4 + 4 unequal charges on the sphere S² with the long-range repulsion −r

8 classical particles lie on the unit sphere in ℝ³: 4 of kind A with charge q = 1 and 4 of kind B with charge q = 3. A pair at chord distance r has the energy qq′ times −r. Enclose the lowest total energy E₀.

Bounds are rounded outwards (lower ones down, upper ones up). Unless stated otherwise, gaps come from the printed bounds, and shares of the gap are rounded so that they add up.

With t = x·y = 1 − r²/2, two unit charges have f(t) = −(2 − 2t)^(1/2). The zonal polynomials of S² are P₁ = t, P₂ = (3t² − 1)/2, P₃ = (5t³ − 3t)/2, P₄ = (35t⁴ − 30t² + 3)/8, … By the addition theorem, Σ_ij z_i z_j P_k(t_ij) ≥ 0 for any weights z.

First take z = q. Then any h = Σ c_k P_k ≤ f with c₁, c₂, … ≥ 0 gives E₀ ≥ [256c₀ − 40h(1)]/2, as Σq = 16 and Σq² = 40. That is the Delsarte–Yudin problem for M = 32/5 ≈ 6.4 equal particles. If their low multipoles vanished, a particle's partners would have Σ t^j = M⟨t^j⟩ − 1, with the uniform average ⟨t^j⟩, that is −1, 1.1333, −1, 0.28, … The best h of degree m touches f at the nodes t of their Gauss or Radau rule, with weights w, and proves 20 Σ w f. The table uses the unrounded t and w.
m | t (w) | f(t) | lower bound
1 | −5/27 (5.4) | −1.540 | −166.28
2 | −1 (1.13), 1/33 (4.27) | −2.000, −1.393 | −164.123
3 | −0.895 (1.39), 0.062 (4.01) | −1.947, −1.370 | −164.023

A single h touches f at the same t for all pairs, whatever their charges. Instead give pairs of the kinds a and b their own h_ab = c_ab + Σ G_k[a, b] P_k ≤ f. If the matrices G_k are positive semidefinite, each multipole term T_k = ½ Σ_ij q_i q_j G_k[a_i, a_j] P_k(t_ij) is nonnegative, and E is a constant plus Σ_pairs qq′(f − h_ab) + Σ T_k. A certificate of degree 3, checked in interval arithmetic, is
h_AA = −1.34873 + 0.781 P₁ + 0.1637 P₂ + 0.0609 P₃
h_AB = −1.35604 + 0.7426 P₁ + 0.118 P₂ + 0.0199 P₃
h_BB = −1.3724 + 0.7062 P₁ + 0.0851 P₂ + 0.0066 P₃
The G_k pass an exact positivity test, with determinants 8.7×10⁻⁵, 6.9×10⁻⁶, 5.9×10⁻⁶. The constant is qq′c_ab for each pair, less ½q² Σ_k G_k[a, a] for each particle:
E₀ ≥ 6 × (−1.34873) + 48 × (−1.35604) + 54 × (−1.3724) − 2 × 1.0056 − 18 × 0.7979 = −163.6653.

Semidefinite programs give the best certificates. The middle columns are the dual optimum's nearest shell with at least 0.05 partners, as t (partners), and are uncertified.
degree | A around A | A around B | B around B | lower bound | seconds
1 | 0.051 (3) | −0.104 (4) | −0.284 (3) | −166.11 | 0.08
2 | 0.4 (3) | 0.154 (2.8) | −0.162 (2.71) | −163.906 | 0.09
3 | 0.659 (1.62) | 0.187 (2.86) | −0.152 (2.54) | −163.6584 | 0.09
4 | 0.641 (1.76) | 0.205 (2.67) | −0.153 (2.6) | −163.6478 | 0.2
7 | 0.649 (1.83) | 0.228 (2.38) | −0.139 (2.57) | −163.6191 | 0.2
14 | 0.649 (1.83) | 0.228 (2.38) | −0.139 (2.57) | −163.6191 | 0.7

The best of 800 numerical descents (point group C2v) has its nearest pairs in these ranges (up to four in a row).
pairs | t (partners) | energy of all such pairs
A around A | 0.75 to 0.71 (1.5), 0.07 (1), −0.61 (0.5) | −6.69714
A around B | 0.35 (0.5), 0.18 (1), 0.09 (1), −0.35 (0.5) | −71.80928
B around B | −0.07 (0.5), −0.14 (2), −0.92 (0.5) | −85.07197
So −163.6191 ≤ E₀ ≤ −163.5783. Relative to the correlation energy (the 19.58 saved over random positions), the gap is 2.3% with a single h of degree 3, and with matrices 13% at degree 1, 1.7% at 2, 0.41% at 3, 0.35% at 4, 0.21% at 7 and 0.21% at 14.

From unrounded values, the last gap comes from f − h on AB pairs (25%), T₅ (25%), f − h on AA pairs (18%), T₄ (11%) and other terms, each no larger (21% in all). In the degree-14 certificate, the top eigenvectors of G₁, G₂, …, times the charges, weight a B 2.84, 2.12, 0.89, −0.38 times as much as an A, against the charge ratio 3.